Proving the ground-state spin of a complete bipartite graph of 2 and 5 sites as the repulsion varies

The seven sites have one orbital each, and the 10 bonds are 2–3, 1–3, 1–4, 1–5, 1–6, 1–7, 2–4, 2–5, 2–6 and 2–7. The Hamiltonian is H = −t Σ hᵢⱼ + U Σ nᵢ↑nᵢ↓ + V Σ (nᵢ − 1)(nⱼ − 1), where hᵢⱼ = Σσ (c†ᵢσ cⱼσ + h.c.) hops along a bond. Here t = 1 and V = 1.5 on the bonds, so energies are in units of t.

E(S) is the finite model's lowest energy with six electrons and total spin S. Which spin is lowest at each point of 3 ≤ U ≤ 16?

Lower bounds are rounded down, intervals where the spin is proved are rounded inwards, and those that contain a crossing outwards. Percentages come from the printed intervals.

The one-electron levels are ±3.162 and 0 (five times), so six free electrons leave an open shell, with four in the five orbitals at 0. Values on a grid prove nothing in between, but each E is a minimum of functions linear in U, and so is concave. It therefore lies above the chord through any two lower bounds, between their points, and below the straight line ⟨H(U)⟩ of any one trial state, whose slope is that state's number of doubly occupied sites. The lower bounds below come from verified Cholesky factorizations (the numbers of multiplets are 490 for S = 0, 588 for S = 1 and 140 for S = 2; 2.1 s in all), and the lines from the lowest state at each point, rounded upwards.

U | E(0) ≥ | line above E(0) | E(1) ≥ | line above E(1) | E(2) ≥ | line above E(2) | other spins ≥
3 | −6.8800 | −11.4039 + 1.5081U | −6.8593 | −11.4314 + 1.5241U | −5.6056 | −7.0155 + 0.4701U | −3.1623
3.5 | −6.1415 | −11.1968 + 1.4445U | −6.1118 | −11.2367 + 1.4643U | −5.3797 | −6.8976 + 0.4338U | −3.1623
4 | −5.4375 | −10.9147 + 1.3694U | −5.3970 | −10.968 + 1.3928U | −5.1717 | −6.7652 + 0.3984U | −3.1623
4.5 | −4.8464 | −6.4264 + 0.3512U | −4.7888 | −6.3576 + 0.3487U | −4.9811 | −6.6214 + 0.3646U | −3.1623
5 | −4.6797 | −6.2608 + 0.3163U | −4.6247 | −6.1661 + 0.3084U | −4.8069 | −6.4694 + 0.3326U | −3.1623
6 | −4.3945 | −5.9325 + 0.2564U | −4.3519 | −5.7926 + 0.2402U | −4.5039 | −6.1539 + 0.2751U | −3.1623
8 | −3.9739 | −5.3414 + 0.171U | −3.9721 | −5.1586 + 0.1484U | −4.0475 | −5.5453 + 0.1873U | −3.1623
10 | −3.6890 | −4.8711 + 0.1183U | −3.7319 | −4.6985 + 0.0967U | −3.7345 | −5.0338 + 0.13U | −3.1623
12 | −3.4881 | −4.5101 + 0.0852U | −3.5711 | −4.3719 + 0.0668U | −3.5142 | −4.6313 + 0.0932U | −3.1623
16 | −3.2286 | −4.0155 + 0.0492U | −3.3731 | −3.9582 + 0.0366U | −3.3199 | −3.7013 + 0.0239U | −3.1623

The lines above E(1) from U = 12 and 16 meet at U ≈ 13.699, at a height of −3.4568. The nearest rival chord, under E(2), is at −3.4317 there and clears both ends too, so S = 1 on that whole interval. Between U = 4 and 4.5, the chord under E(1) minus the line −10.9147 + 1.3694U above E(0) goes from 0.0401 to −0.0364, which gives S = 0 from 4 up to 4.26. Between U = 4.5 and 4, the chord under E(0) minus the line −6.6214 + 0.3646U above E(2) goes from 0.1343 to −0.2745, which gives S = 2 from 4.5 down to 4.34. Between U = 12 and 10, the chord under E(2) minus the line −4.3719 + 0.0668U above E(1) goes from 0.0561 to −0.0306, which gives S = 1 from 12 down to 10.706. The points were chosen one at a time, each near the middle of a stretch that was still open, skipping any where the two lowest E(S) nearly tie numerically at both ends. Using every interval's chords and the lines from its two ends, they decide this much:

point added | proved | share of the range left open
3 and 16 | S = 0 on (3, 3.01); S = 1 on (15.63, 16) | 97%
8 | S = 0 on (3, 3.02); S = 2 on (7.82, 8.66); S = 1 on (15.04, 16) | 86%
12 | S = 0 on (3, 3.02); S = 2 on (7.82, 8.85); S = 1 on (11.16, 16) | 55%
6 | S = 0 on (3, 3.03); S = 2 on (5.81, 8.85); S = 1 on (11.16, 16) | 39%
4 | S = 0 on (3, 3.44) and (3.57, 4.04); S = 2 on (5.56, 8.85); S = 1 on (11.16, 16) | 30%
10 | S = 0 on (3, 3.44) and (3.57, 4.04); S = 2 on (5.56, 10.03); S = 1 on (10.23, 16) | 14%
5 | S = 0 on (3, 3.44) and (3.57, 4.06); S = 2 on (4.71, 10.03); S = 1 on (10.23, 16) | 7.5%
4.5 | S = 0 on (3, 3.44) and (3.57, 4.26); S = 2 on (4.34, 10.03); S = 1 on (10.23, 16) | 3.2%
3.5 | S = 0 on (3, 4.26); S = 2 on (4.34, 10.03); S = 1 on (10.23, 16) | 2.2%

The singlet and the quintet cross somewhere in 4.26 ≤ U ≤ 4.34. The quintet and the triplet cross somewhere in 10.03 ≤ U ≤ 10.23. At U = 10 their lines' slopes are 0.13 and 0.0967, so raising U favours the triplet.